Building the Kantorovich potential of four electrons on 8 sites of a face-centred cubic lattice

A finite lattice model has four electrons, at most one per site. With coordinates in units of 1/√2, the sites are A (1,0,0), B (0,1,0), C (2,1,0), D (1,1,1), E (0,2,1), F (1,3,1), G (1,0,2), H (0,1,2). The softened Coulomb pair energy 240/(r + 1) is rounded to w = 120, 99, 88, 80, 74 at squared distances r² = 1, 2, 3, 4, 5. The mean occupations are ρ = A 0.3, B 0.7, C 0.8, D 0.4, E 0.6, F 0.2, G 0.8, H 0.2. A plan is a mixture of configurations (lists of occupied sites) with these means, and V is the least mean repulsion of any plan. No quantum state with these occupations has less.

The pair energies are
    B   C   D   E   F   G   H
A 120 120 120  88  74  99  88
B      99 120 120  88  88  99
C         120  88  88  88  80
D             120  99 120 120
E                 120  88 120
F                      74  88
G                         120

Given any potential u on the sites, call a configuration's repulsion minus its sum of u its net energy. If c is the lowest of the 70 net energies, averaging gives V ≥ c + Σ u_i ρ_i. Start from the potential of ρ less the one unit of charge nearest the site (its own first), rounded: u = A 308, B 307, C 286, D 356, E 299, F 251, G 277, H 297. The lowest is ADFH, with c = 589 − 308 − 356 − 251 − 297 = −623, so V ≥ −623 + 1189.1 = 566.1.

If every lowest configuration has at most k electrons in a set S, but ρ(S) > k, raising u on S by δ gains δ(ρ(S) − k), until a fuller configuration ties. Each step scans many sets for an S with a large gain. It lists the configurations that are lowest, then one that ties with them soonest and its present net energy.
1. S = CG has ρ = 1.6 but gets none from ADFH. ACEG has 2 there, at 571 − 308 − 286 − 299 − 277 = −599, so δ = 24/2 = 12. Now u = (308, 307, 298, 356, 299, 251, 289, 297), c = −623, V ≥ 585.3.
2. S = DG has ρ = 1.2 but gets 1 from ACEG, ADFH. ADFG has 2 there, at 586 − 308 − 356 − 251 − 289 = −618, so δ = 5. Now u = (308, 307, 298, 361, 299, 251, 294, 297), c = −628, V ≥ 586.3.
3. S = B has ρ = 0.7 but gets none from ACEG, ADFG, ADFH, CDEG. BCEG has 1 there, at 571 − 307 − 298 − 299 − 294 = −627, so δ = 1. Now u = (308, 308, 298, 361, 299, 251, 294, 297), c = −628, V ≥ 587.
4. S = ABCD has ρ = 2.2 but gets 2 from ACEG, ADFG, ADFH, BCEG, CDEG. BCDG has 3 there, at 635 − 308 − 298 − 361 − 294 = −626, so δ = 2. Now u = (310, 310, 300, 363, 299, 251, 294, 297), c = −632, V ≥ 587.4.

The lowest configurations can now be mixed into ρ, and such a plan attains the bound:
probability | configuration | repulsion | sum of u
0.5 | BCEG | 99 + 120 + 88 + 88 + 88 + 88 = 571 | 1203
0.2 | ADFH | 120 + 74 + 88 + 99 + 120 + 88 = 589 | 1221
0.2 | BCDG | 99 + 120 + 88 + 120 + 88 + 120 = 635 | 1267
0.1 | ACEG | 120 + 88 + 99 + 88 + 88 + 88 = 571 | 1203
Hence V = 0.5·571 + 0.2·589 + 0.2·635 + 0.1·571 = 587.4, which is 99.38 below the mean field, Σ_{i<j} w_ij ρ_i ρ_j = 686.78. Relative to that 99.38, the gap was 21% initially, 2.1% after step 1, 1.1% after step 2 and 0.40% after step 3.

Since c doesn't depend on ρ, the same u is a tangent bound for every other density:
charge moved | tangent bound | exact | an optimal plan
0.2 from A to F | 587.4 − 0.2·59 = 575.6 | 577.7 | 0.5 BCEG + 0.1 ADFH + 0.1 BCFG + 0.1 BDFG + 0.1 CDEG + 0.1 CDFH
0.2 from E to F | 587.4 − 0.2·48 = 577.8 | 578.2 | 0.3 BCEG + 0.2 ADFH + 0.2 BCDG + 0.2 BCFG + 0.1 ACEG
0.3 from B to H | 587.4 − 0.3·13 = 583.5 | 587.1 | 0.2 ADFH + 0.2 BCEG + 0.2 BCGH + 0.2 CDEG + 0.1 ACEG + 0.1 CEGH
0.4 from G to E | 587.4 + 0.4·5 = 589.4 | 605 | 0.4 BCEG + 0.2 ADEF + 0.2 BCDE + 0.1 ACEH + 0.1 BCEH